Josephson-coupled rotors on a square with a triangular roof

Each site has an angle θᵢ of period 2π, with Lᵢ = −i∂/∂θᵢ and θᵢⱼ = θᵢ − θⱼ. Enclose the lowest eigenvalue E₀ of
  (a) H = L₁² + L₂² + L₃² + L₄² + L₅² − 30 cos θ₁₂ − 40 cos θ₁₄ − 30 cos θ₁₅ − 40 cos θ₂₃ − 30 cos θ₂₅ − 30 cos θ₃₄
  (b) H = 2L₁² + L₂² + 2L₃² + L₄² + 2L₅² − 60 cos θ₁₂ − 30 cos θ₁₄ − 60 cos θ₁₅ − 30 cos θ₂₃ − 16 cos θ₂₅ − 30 cos θ₃₄
  (c) H = L₁² + L₂² + L₃² + L₄² + L₅² − 6 cos θ₁₂ − 8 cos θ₁₄ − 40 cos θ₁₅ − 8 cos θ₂₃ − 40 cos θ₂₅ − 6 cos θ₃₄
  (d) H = L₁² + L₂² + 3L₃² + 3L₄² + 2L₅² − 8 cos θ₁₂ − 8 cos θ₁₄ − 40 cos θ₁₅ − 8 cos θ₂₃ − 40 cos θ₂₅ − 40 cos θ₃₄

Bounds are rounded outwards (lower ones down, upper ones up). Percentages come from the rounded numbers as printed.

(a) For positive ψ, the least value of Hψ/ψ is a lower bound (Barta). Take ln ψ = (3/2) cos θ₁₂ + 2 cos θ₁₄ + (3/2) cos θ₁₅ + 2 cos θ₂₃ + (3/2) cos θ₂₅ + 2 cos θ₃₄. With aᵢⱼ for its coefficients and sᵢ = Σⱼ aᵢⱼ, Lᵢ²ψ/ψ = Σⱼ aᵢⱼ cos θᵢⱼ − (Σⱼ aᵢⱼ sin θᵢⱼ)², and by Cauchy–Schwarz the square is at most sᵢΣⱼ aᵢⱼ sin²θᵢⱼ. The sites have s = 5, 5, 4, 4, 3. For H = Σ CᵢLᵢ² − Σ Jᵢⱼ cos θᵢⱼ, a bond with cosine c then contributes at least −aᵢⱼ(Cᵢsᵢ + Cⱼsⱼ)(1 − c²) − [Jᵢⱼ − aᵢⱼ(Cᵢ + Cⱼ)]c:
  1–2: −15(1 − c²) − 27c ≥ −543/20, at c = 9/10
  1–4, 2–3: −18(1 − c²) − 36c ≥ −36, at c = 1
  1–5, 2–5: −12(1 − c²) − 27c ≥ −27, at c = 1
  3–4: −16(1 − c²) − 26c ≥ −425/16, at c = 13/16
Adding the minima, E₀ ≥ −179.7125.

For an upper bound, take cos¹⁸(θ₁₂/2) cos¹⁶(θ₁₄/2) cos¹⁴(θ₁₅/2) cos¹⁶(θ₂₃/2). These bonds form a tree, so their angles are independent. A power n has ⟨cos θ⟩ = n/(n + 1), and adds n²/(8n − 4) to ⟨L²⟩ at each end. A bond outside the tree has the product of these means along its path, as the sines average to 0. So ⟨H⟩ = 2·(81/35) + 2·(64/31) + 2·(49/27) + 2·(64/31) − 30·(18/19) − 40·(16/17) − 30·(14/15) − 40·(16/17) − 30·(18/19)·(14/15) − 30·(16/17)·(18/19)·(16/17) ≤ −166.9009.

Hence −179.7125 ≤ E₀ ≤ −166.9009, a gap of 39% of the trial energy's height above the classical minimum (200 − 166.9009 = 33.0991).

(b) Take ln ψ = 2 cos θ₁₂ + cos θ₁₄ + 2 cos θ₁₅ + (3/2) cos θ₂₃ + (1/2) cos θ₂₅ + (3/2) cos θ₃₄. The sites have s = 5, 4, 3, 5/2, 5/2. The bonds give
  1–2: −28(1 − c²) − 54c ≥ −1513/28, at c = 27/28
  1–4: −(25/2)(1 − c²) − 27c ≥ −27, at c = 1
  1–5: −30(1 − c²) − 52c ≥ −788/15, at c = 13/15
  2–3: −15(1 − c²) − (51/2)c ≥ −2067/80, at c = 17/20
  2–5: −(9/2)(1 − c²) − (29/2)c ≥ −29/2, at c = 1
  3–4: −(51/4)(1 − c²) − (51/2)c ≥ −51/2, at c = 1
Adding the minima, E₀ ≥ −199.4066.

For an upper bound, take cos¹⁶(θ₁₂/2) cos¹²(θ₁₄/2) cos¹²(θ₁₅/2) cos¹²(θ₂₃/2). So ⟨H⟩ = 3·(64/31) + 3·(36/23) + 4·(36/23) + 3·(36/23) − 60·(16/17) − 30·(12/13) − 60·(12/13) − 30·(12/13) − 16·(16/17)·(12/13) − 30·(12/13)·(16/17)·(12/13) ≤ −183.3530.

Hence −199.4066 ≤ E₀ ≤ −183.3530, a gap of 38% of the trial energy's height above the classical minimum (226 − 183.353 = 42.647).

(c) Take ln ψ = (1/2) cos θ₁₂ + (1/2) cos θ₁₄ + 2 cos θ₁₅ + (1/2) cos θ₂₃ + (5/2) cos θ₂₅ + cos θ₃₄. The sites have s = 3, 7/2, 3/2, 3/2, 9/2. The bonds give
  1–2: −(13/4)(1 − c²) − 5c ≥ −269/52, at c = 10/13
  1–4: −(9/4)(1 − c²) − 7c ≥ −7, at c = 1
  1–5: −15(1 − c²) − 36c ≥ −36, at c = 1
  2–3: −(5/2)(1 − c²) − 7c ≥ −7, at c = 1
  2–5: −20(1 − c²) − 35c ≥ −565/16, at c = 7/8
  3–4: −3(1 − c²) − 4c ≥ −13/3, at c = 2/3
Adding the minima, E₀ ≥ −94.8190.

For an upper bound, take cos⁶(θ₁₄/2) cos¹⁴(θ₁₅/2) cos⁶(θ₂₃/2) cos¹⁴(θ₂₅/2). So ⟨H⟩ = 2·(9/11) + 2·(49/27) + 2·(9/11) + 2·(49/27) − 6·(14/15)·(14/15) − 8·(6/7) − 40·(14/15) − 8·(6/7) − 40·(14/15) − 6·(6/7)·(14/15)·(14/15)·(6/7) ≤ −86.9156.

Hence −94.8190 ≤ E₀ ≤ −86.9156, a gap of 37% of the trial energy's height above the classical minimum (108 − 86.9156 = 21.0844).

(d) Take ln ψ = (1/2) cos θ₁₂ + (1/2) cos θ₁₄ + (3/2) cos θ₁₅ + (1/2) cos θ₂₃ + 2 cos θ₂₅ + (3/2) cos θ₃₄. The sites have s = 5/2, 3, 2, 2, 7/2. The bonds give
  1–2: −(11/4)(1 − c²) − 7c ≥ −7, at c = 1
  1–4: −(17/4)(1 − c²) − 6c ≥ −433/68, at c = 12/17
  1–5: −(57/4)(1 − c²) − (71/2)c ≥ −71/2, at c = 1
  2–3: −(9/2)(1 − c²) − 6c ≥ −13/2, at c = 2/3
  2–5: −20(1 − c²) − 34c ≥ −689/20, at c = 17/20
  3–4: −18(1 − c²) − 31c ≥ −2257/72, at c = 31/36
Adding the minima, E₀ ≥ −121.1649.

For an upper bound, take cos⁴(θ₁₄/2) cos¹⁰(θ₁₅/2) cos¹⁰(θ₂₅/2) cos⁶(θ₃₄/2). So ⟨H⟩ = 4·(4/7) + 3·(25/19) + 3·(25/19) + 6·(9/11) − 8·(10/11)·(10/11) − 8·(4/5) − 40·(10/11) − 8·(10/11)·(10/11)·(4/5)·(6/7) − 40·(10/11) − 40·(6/7) ≤ −109.4686.

Hence −121.1649 ≤ E₀ ≤ −109.4686, a gap of 34% of the trial energy's height above the classical minimum (144 − 109.4686 = 34.5314).